BeB⁸⁺ at a bond length of 1: a moment bootstrap for the energy, and which identities to add

An electron moves around two fixed nuclei on the z axis: A, of charge 5, at z = −0.5, and B, of charge 4, at z = 0.5. The boron nucleus is A, not B. The electron's distances are a from A and b from B. E is the ground-state energy. In atomic units, without the constant Coulomb energy between A and B,
  H = −∇²/2 + V, with V = −5/a − 4/b.
A large variational calculation gives E ≈ −16.6125 (computed), and the continuum starts at 0. The task is to prove a lower bound without a basis set.

Use the prolate spheroidal coordinates λ = a + b and μ = a − b, and let p = λ² − μ², so that λ ≥ 1, −1 ≤ μ ≤ 1 and V = 2μ/p − 18λ/p. The lowest state is unique and has no nodes, so it is a function of λ and μ. With Δ = ∇²,
  |∇λ|² = 4(λ² − 1)/p, |∇μ|² = 4(1 − μ²)/p, ∇λ·∇μ = 0, Δλ = 8λ/p, Δμ = −8μ/p.

Let ψ be the lowest state, ⟨X⟩ the mean of X with weight |ψ|², and g = ∇ ln ψ. For any function f, ⟨f(H − E)⟩ = 0, which after integrating by parts reads
  ⟨f|g|²/2 + f(V − E) − Δf/4⟩ = 0.
For any vector field Y, integrating by parts gives
  ⟨Y·g + div Y/2⟩ = 0,
where div(h∇v) = ∇h·∇v + hΔv. Here Y and ∇f must stay bounded near the charges, have no jumps, and grow at most like a power, so that no boundary term is left. The bootstrap keeps a few of these identities, forgets that they come from a wave function, and allows any probability distribution of the configuration and of g that satisfies them. The bound is the lowest energy of any allowed distribution. An identity that this distribution already satisfies can't improve it alone. One that it violates may not either, if other distributions tie with it. To prove a bound, add the identities with multipliers, so that f and Y become sums. Completing the square in g gives
  ⟨f(V − E) − Δf/4 + div Y/2 − |Y|²/(2f)⟩ ≤ 0, provided that f ≥ 0.
So if the function in these brackets is nowhere negative with E₀ in place of E, then (E − E₀)⟨f⟩ ≥ 0, and E ≥ E₀. “Proved” means that this was verified rigorously for all configurations by Bernstein subdivision. Proved bounds are rounded down, and the gaps and their percentages come from the bounds and E as printed. Limits are for ε → 0⁺, and a vanishing probability can still add to a mean that is large there. The distributions are rounded, so they meet even the kept identities only to within about 3% of their terms.

Each round scans a list of 28 simple identities for single additions, taking each f with its matching Y. It also looks for groups, by adding all the identities up to some degree and, if they gain, dropping the least useful in turn. It sets aside additions that gain too little, are numerically doubtful, or would bring more than 6 new identities or 17 in all. Of the rest it keeps the one with the largest estimate of ln(old gap/new gap)/(n + 1), even if another has a better bound. Here n is the number of identities added, and the gap is to the computed E. Any other additions shown are picked afterwards, and only if their bounds are worse and don't nearly tie. The tests on the distributions also come afterwards, and play no part in the choice.

Start with (1) and (2):
  (1) f = 1: ⟨|g|²⟩/2 + 2⟨μ/p⟩ − 18⟨λ/p⟩ − E = 0.
  (2) Y = ∇λ: ⟨∇λ·g⟩ + 4⟨λ/p⟩ = 0.
With f = 1 and Y = 5∇λ, E ≥ −50 is proved, which leaves a gap of 33 to the computed E.
The allowed distribution with the lowest energy is about this one (computed), which no wave function has:
  probability 1 at λ = 1/ε + 1, μ = 0 (far away, in the midplane), with g = −5∇λ
  probability 10ε at λ = 1, μ = ε − 1 (at A), with g = −5∇λ

Round 1. Some of the candidate identities, tested on this distribution with E = −50:
  (3) Y = μ²∇λ: ⟨μ²∇λ·g⟩ + 4⟨λμ²/p⟩ = 0.
    Here the left side is 0 + 20.0 ≈ 20.0.
  (4) Y = μ∇μ: ⟨μ∇μ·g⟩ + 2⟨1/p⟩ − 6⟨μ²/p⟩ = 0.
    Here the left side is 0 + 10.0 − 30.0 ≈ −20.0.
  (5) Y = ∇μ: ⟨∇μ·g⟩ − 4⟨μ/p⟩ = 0.
    Here the left side is 0 + 20.0 ≈ 20.0.
Adding identities to those kept so far would give (computed):
  (3): no gain (meaning under about 1% of what is left to gain)
  (4): E ≥ −19
  (5): E ≥ −40
Keep (4). With f = 1 and Y = 2.8∇λ − 2.5μ∇μ, E ≥ −18.8 is proved, which leaves a gap of 2.2.
The allowed distribution with the lowest energy is about this one (computed), which no wave function has:
  probability 1 at λ = 1.193, μ = −0.83 (0.18 from A), with g = −2.8∇λ − 2.08∇μ

Round 2. Some of the candidate identities, tested on this distribution with E = −18.8:
  (6) Y = λ∇μ: ⟨λ∇μ·g⟩ − 4⟨λμ/p⟩ = 0.
    Here the left side is −4.20 + 5.39 ≈ 1.19.
  (7) f = μ²: ⟨μ²|g|²⟩/2 − 2⟨1/p⟩ + 6⟨μ²/p⟩ − 18⟨λμ²/p⟩ + 2⟨μ³/p⟩ − E⟨μ²⟩ = 0.
    Here the left side is 8.8 − 2.7 + 5.6 − 20.1 − 1.6 + 13.0 ≈ 3.0.
  (3) as above.
    Here the left side is −4.45 + 4.48 ≈ 0.03.
  (8) Y = μ∇λ: ⟨μ∇λ·g⟩ + 4⟨λμ/p⟩ = 0.
    Here the left side is 5.36 − 5.39 ≈ −0.03.
  (9) f = λ: ⟨λ|g|²⟩/2 − 2⟨λ/p⟩ − 18⟨λ²/p⟩ + 2⟨λμ/p⟩ − E⟨λ⟩ = 0.
    Here the left side is 15.2 − 3.2 − 34.9 − 2.7 + 22.4 ≈ −3.2.
  (10) Y = λ∇λ: ⟨λ∇λ·g⟩ + 6⟨λ²/p⟩ − 2⟨1/p⟩ = 0.
    Here the left side is −7.7 + 11.6 − 2.7 ≈ 1.2.
Adding identities to those kept so far would give (computed):
  (6): E ≥ −18.15
  (8): no gain
  (3) and (7): E ≥ −17.52
  (9) and (10): E ≥ −18.68
Keep (3) and (7). Leaving one of them out would give, for example (computed):
  (7) alone: E ≥ −18.46
  (3) alone: no gain
With f = 1 + 0.73μ² and Y = (2.66 + 2μ²)∇λ − 3.31μ∇μ, E ≥ −17.54 is proved, which leaves a gap of 0.93.
The allowed distribution with the lowest energy is about this one (computed), which no wave function has:
  probability 0.83 at λ = 1.203, μ = −0.66 (0.27 from A), with g = −2.68∇λ − 1.66∇μ
  probability 0.17 at λ = 1.203, μ = −1 (on the axis, 0.10 from A), with g = −2.69∇λ − 1.91∇μ

Round 3. Some of the candidate identities, tested on this distribution with E = −17.54:
  (11) f = μ: ⟨μ|g|²⟩/2 + 2⟨μ/p⟩ − 18⟨λμ/p⟩ + 2⟨μ²/p⟩ − E⟨μ⟩ = 0.
    Here the left side is −7.6 − 1.8 + 20.0 + 1.5 − 12.6 ≈ −0.5.
  (8) as above.
    Here the left side is 4.43 − 4.43 ≈ 0.00.
  (6) as above.
    Here the left side is −3.70 + 4.43 ≈ 0.73.
  (5) as above.
    Here the left side is −3.07 + 3.69 ≈ 0.62.
Adding identities to those kept so far would give (computed):
  (6): E ≥ −17.25
  (5): E ≥ −17.20
  (6), (8) and (11): E ≥ −16.96
  (8): no gain
Keep (6), (8) and (11). Leaving one of them out would give, for example (computed):
  (8) and (11) alone: E ≥ −17.43
  (6) and (11) alone: E ≥ −17.23
With f = 1 − 0.42μ + 0.26μ² and Y = (2.37 − 1.2μ + μ²)∇λ + (0.93λ − 2.446μ)∇μ, E ≥ −16.97 is proved, which leaves a gap of 0.36.
The allowed distribution with the lowest energy is about this one (computed), which no wave function has:
  probability 0.764 at λ = 1.233, μ = −0.66 (0.29 from A), with g = −2.59∇λ − 1.99∇μ
  probability 0.15 at λ = 1.176, μ = −1 (on the axis, 0.088 from A), with g = −2.72∇λ − 2.11∇μ
  probability 0.044 at λ = 1, μ = 0.74 (between A and B, 0.13 from B), with g = −2.44∇λ + 1.06∇μ
  probability 0.042 at λ = 1.7, μ = 1 (on the axis, 0.35 from B), with g = −2.58∇λ + 1.03∇μ

Round 4. Some of the candidate identities, tested on this distribution with E = −16.97:
  (9) as above.
    Here the left side is 13.6 − 2.9 − 31.9 − 1.8 + 20.9 ≈ −2.1.
  (10) as above.
    Here the left side is −7.3 + 10.6 − 2.4 ≈ 0.9.
  (12) Y = λμ∇μ: ⟨λμ∇μ·g⟩ + 2⟨λ/p⟩ − 6⟨λμ²/p⟩ = 0.
    Here the left side is 2.71 + 2.93 − 5.58 ≈ 0.06.
  (5) as above.
    Here the left side is −2.98 + 3.05 ≈ 0.07.
  (13) f = λ²: ⟨λ²|g|²⟩/2 + 2⟨1/p⟩ − 6⟨λ²/p⟩ − 18⟨λ³/p⟩ + 2⟨λ²μ/p⟩ − E⟨λ²⟩ = 0.
    Here the left side is 17.0 + 2.4 − 10.6 − 38.9 − 2.2 + 26.0 ≈ −6.3.
  (14) Y = λ²∇λ: ⟨λ²∇λ·g⟩ + 8⟨λ³/p⟩ − 4⟨λ/p⟩ = 0.
    Here the left side is −9.3 + 17.3 − 5.9 ≈ 2.1.
Adding identities to those kept so far would give (computed):
  (9) and (10): E ≥ −16.89
  (12): E ≥ −16.94
  (5): E ≥ −16.93
  (13) and (14): no gain
  (5), (10) and (13): E ≥ −16.82
Keep (5), (10) and (13). Leaving one of them out would give, for example (computed):
  (5) and (13) alone: E ≥ −16.93
  (10) and (13) alone: E ≥ −16.88
With f = 1 − 0.445μ + 0.03λ² + 0.27μ² and Y = (2.296 + 0.4λ − 1.2μ + 0.7μ²)∇λ + (0.9 + 0.22λ − 2.55μ)∇μ, E ≥ −16.83 is proved, which leaves a gap of 0.22.
One more round was tried, but did not end in a better proved bound.

With 11 identities, the gap is 0.65% of the first one, and 1.3% of the binding energy.